Boundary terms in a cluster bound for the periodic Anderson model on the face-centred cubic lattice at n = 2

Spin-½ electrons move on an infinite three-dimensional lattice. Each site i also has a second orbital, labelled i′. The bond vectors, in the lattice basis, are (1,0,0), (0,1,0), (0,0,1), (1,0,−1), (1,−1,0), (0,1,−1). Each site has twelve bonds.

  H = −Σ_bonds t T_ij + Σ_sites [U₂ d_i′ + ε′ n_i′ − v T_ii′],

with T_ij = Σ_σ (c†_iσ c_jσ + h.c.), n_i = n_i↑ + n_i↓ and d_i = n_i↑ n_i↓. Here t = 1, U₂ = 4, ε′ = −1 and v = 2. There are n = 2 electrons per site, and e is the ground-state energy per site.

Take the cluster 010 011 100, with sites numbered 1 to 3 in that order. Sites are named by position, so 100 is the site at (1,0,0). Which equalities between the means of equivalent operators raise its lower bound on e most, starting from equal weights?

Bounds are rounded outwards (lower ones down, upper ones up). Gaps and percentages come from the printed numbers.

Averaging a ground state over the lattice's symmetries keeps its energy and gives equivalent terms equal means. So if a cluster operator h has the same total coefficient, for each type of term, as one cell of H − μ Σ (n_i + n_i′), then e − 2μ = ⟨h⟩, which is at least the lowest level λ of h over all sectors of particle number and Sᶻ. Each bound has its own best μ, and a cluster's means refer to a mixture of the lowest states of h with the right density. The cluster has the bonds 12 13. Equal weights give
  h = −(2/3)(T_11′ + T_22′ + T_33′) − 3(T_12 + T_13) + (4/3)(d_1′ + d_2′ + d_3′) − (1/3)(n_1′ + n_2′ + n_3′) − μ[(1/3)(n_1 + n_1′ + n_2 + n_2′ + n_3 + n_3′)],
and e ≥ −10.6771 at μ ≈ 0.00. The largest sector has 400 states. Some of the means that should agree are (uncertified)
  d_1′ 0.023, d_2′ 0.088;
  n_1′ 0.989, n_2′ 0.920;
  T_11′ 0.378, T_22′ 1.122;
  n_1 1.003, n_2 1.084.

Upper bounds come from trial states. Uncorrelated sites, filled at random so as to minimize just the on-site terms, have energy about −4.1970. A Hartree–Fock state with no appreciable local spins and about equal densities on all sites gives e ≤ −5.0932. Separate rods holding 5/12 of the bonds, in matrix-product states of bond dimension 50, give e ≤ −4.7031. A gap is the distance from a lower bound to −5.0932, relative to the energy −4.1970 + 5.0932 = 0.8962 gained over the uncorrelated sites.

If operators F and G are equivalent in the lattice, a multiple of F − G may be added to h, and the best one forces ⟨F⟩ = ⟨G⟩. Below, operators are averaged over the permutations generated by (2 3). We write S_i for the spin at i, X_ij = Σ_σ (c†_iσ c_jσ + h.c.) n_i,−σ, Y_ij = Σ_σ (c†_iσ c_jσ + h.c.)(n_i,−σ − n_j,−σ)² and S_ij = ½ c†_i σ c_j + h.c. (σ being the Pauli matrices). For the five types of operator whose means disagree most, among simple ones on up to three orbitals, imposing just the most violated relation gives
  n_1′ T_22′ − n_2′ T_11′, with mean 0.761: e ≥ −10.4149;
  T_22′ − T_11′, with mean 0.744: e ≥ −10.1903;
  n_1 T_22′ − n_2 T_11′, with mean 0.716: e ≥ −10.3891;
  Y_22′ − Y_11′, with mean 0.622: e ≥ −10.2165;
  X_22′ − X_11′, with mean 0.430: e ≥ −10.3727.
Each step below makes such trials and keeps the best, reoptimizing all coefficients. An arrow is a translation, and ~ another symmetry.
step | F | G | their sites | ⟨F⟩, ⟨G⟩ before | both after | lower bound | its rise as a share of the starting gap
1 | T_22′ | T_11′ | 011 → 010 | 1.122, 0.378 | 0.691 | −10.1903 | 8.7%
2 | X_1′2 | X_2′1 | 010 011 ~ 011 010 | 0.180, 0.015 | 0.090 | −10.0893 | 1.8%
3 | S_1·S_1′ | S_2·S_2′ | 010 → 011 | −0.059, −0.312 | −0.059 | −10.0383 | 0.9%
4 | T_12′ | T_1′2 | 010 011 ~ 010 011 | 0.084, −0.092 | 0.019 | −10.0072 | 0.6%
5 | n_2 | n_1 | 011 → 010 | 1.123, 1.008 | 1.049 | −9.9913 | 0.3%
6 | n_2′ T_12 | n_1′ T_12 | 011 010 ~ 010 011 | 1.290, 1.224 | 1.273 | −9.9903 | 0.02%
7 | X_2′1′ | X_1′2′ | 011 010 ~ 010 011 | −0.085, −0.273 | −0.124 | −9.9861 | 0.1%
8 | X_1′1 | X_2′2 | 010 → 011 | 0.276, 0.235 | 0.260 | −9.9791 | 0.1%
9 | S_1′·S_12′ | S_2′·S_1′2 | 010 011 ~ 011 010 | 0.072, −0.106 | 0.117 | −9.9778 | 0.02%

At step 2 the largest mismatch, 0.247 between S_2′·S_1′2 and S_1′·S_12′, would have gained 0.0078, against 0.1010 for the one kept. Steps 2, 3, 4, 6, 7, 8 and 9 bring in operators that h did not contain. Rounded to three decimals, the final certificate, at μ = 0.292, adds to h
  1.131(T_22′ − T_11′) + 1.241(X_1′2 − X_2′1) + 0.414(S_1·S_1′ − S_2·S_2′) + 0.755(T_12′ − T_1′2) + 0.227(n_2 − n_1) + 0.343(n_2′ T_12 − n_1′ T_12) + 0.047(X_2′1′ − X_1′2′) + 0.351(X_1′1 − X_2′2) + 0.012(S_1′·S_12′ − S_2′·S_1′2).
With 0, 1, 2, … electrons the lowest levels are about 0.00, −5.04, −10.06, −10.32, −10.559, −10.562, −10.562, −10.562, −10.561, −9.38, −8.17, −3.70, 0.83. The proved minimum gives e ≥ −10.5621 + 0.292 × 2 = −9.9781. A separate certificate, not shown, has less rounded coefficients, and its own minimum over all particle numbers gives −9.9778.

Optimizing the weights of H's terms imposes 4 relations and gives −10.1425. Whole families (on any orbitals, primed or not), with P_ij = c†_i↑ c†_i↓ c_j↓ c_j↑ + h.c. and R_kij = c†_k↑ c†_k↓ (c_i↓ c_j↑ + c_j↓ c_i↑) + h.c., add to that:
family | more relations | lower bound | share of that gap closed
+ X_ij | 6 | −10.0438 | 2.0%
+ S_i·S_j | 2 | −10.0801 | 1.2%
+ n_k S_i·S_j | 6 | −10.0840 | 1.2%
+ d_k T_ij | 6 | −10.0975 | 0.9%
+ d_k S_i·S_j | 6 | −10.1036 | 0.8%
+ P_ij | 2 | −10.1048 | 0.7%
+ n_i d_j | 6 | −10.1174 | 0.5%
+ n_i n_j | 2 | −10.1181 | 0.5%
+ n_k n_i n_j | 2 | −10.1219 | 0.4%
+ Y_ij | 2 | −10.1249 | 0.3%
+ d_i d_j | 2 | −10.1298 | 0.3%
+ n_k T_ij | 6 | −10.1374 | 0.1%
+ d_i | 1 | −10.1384 | 0.1%
+ T_ij | 1 | −10.1387 | 0.1%
+ the families on up to two orbitals together | 24 | −9.9601 | 3.6%
+ the families on up to three orbitals together | 62 | −9.9563 | 3.7%
The first eight families' largest mismatches at the optimized weights are X_1′2 0.160 against X_2′1 0.000; S_1·S_1′ −0.054 against S_2·S_2′ −0.197; n_2 S_1·S_1′ −0.056 against n_1 S_2·S_2′ −0.202; d_1 T_22′ 0.172 against d_2 T_11′ 0.148; d_2 S_1·S_1′ −0.008 against d_1 S_2·S_2′ −0.052; P_12′ 0.000 against P_1′2 −0.022; n_2′ d_1 0.256 against n_1′ d_2 0.207; n_1 n_2′ 0.999 against n_1′ n_2 0.977.
The families R_kij and S_k·S_ij, with twelve relations in all, gain next to nothing alone and have no row. The last row took 2 s from a warm start, and the nine chosen relations reach 97% of its gain over their starting point.

The gap 4.8631 of the best bound splits among the terms of H by the difference of their uncertified means:
term | coefficient per site | mean in the bound | in the best trial state | part of the gap
d_i′ | 4 | 0.0343 | 0.2181 | 0.735
n_i′ | −1 | 0.9758 | 0.9340 | 0.042
T_ii′ | −2 | 0.5545 | 1.6798 | −2.251
T_ij | −6 | 1.3348 | 0.2787 | 6.337

Result: −9.9563 ≤ e ≤ −5.0932, a gap of 543%. The lower bound comes from adding the families on up to three orbitals together, by a separate certificate that is not shown.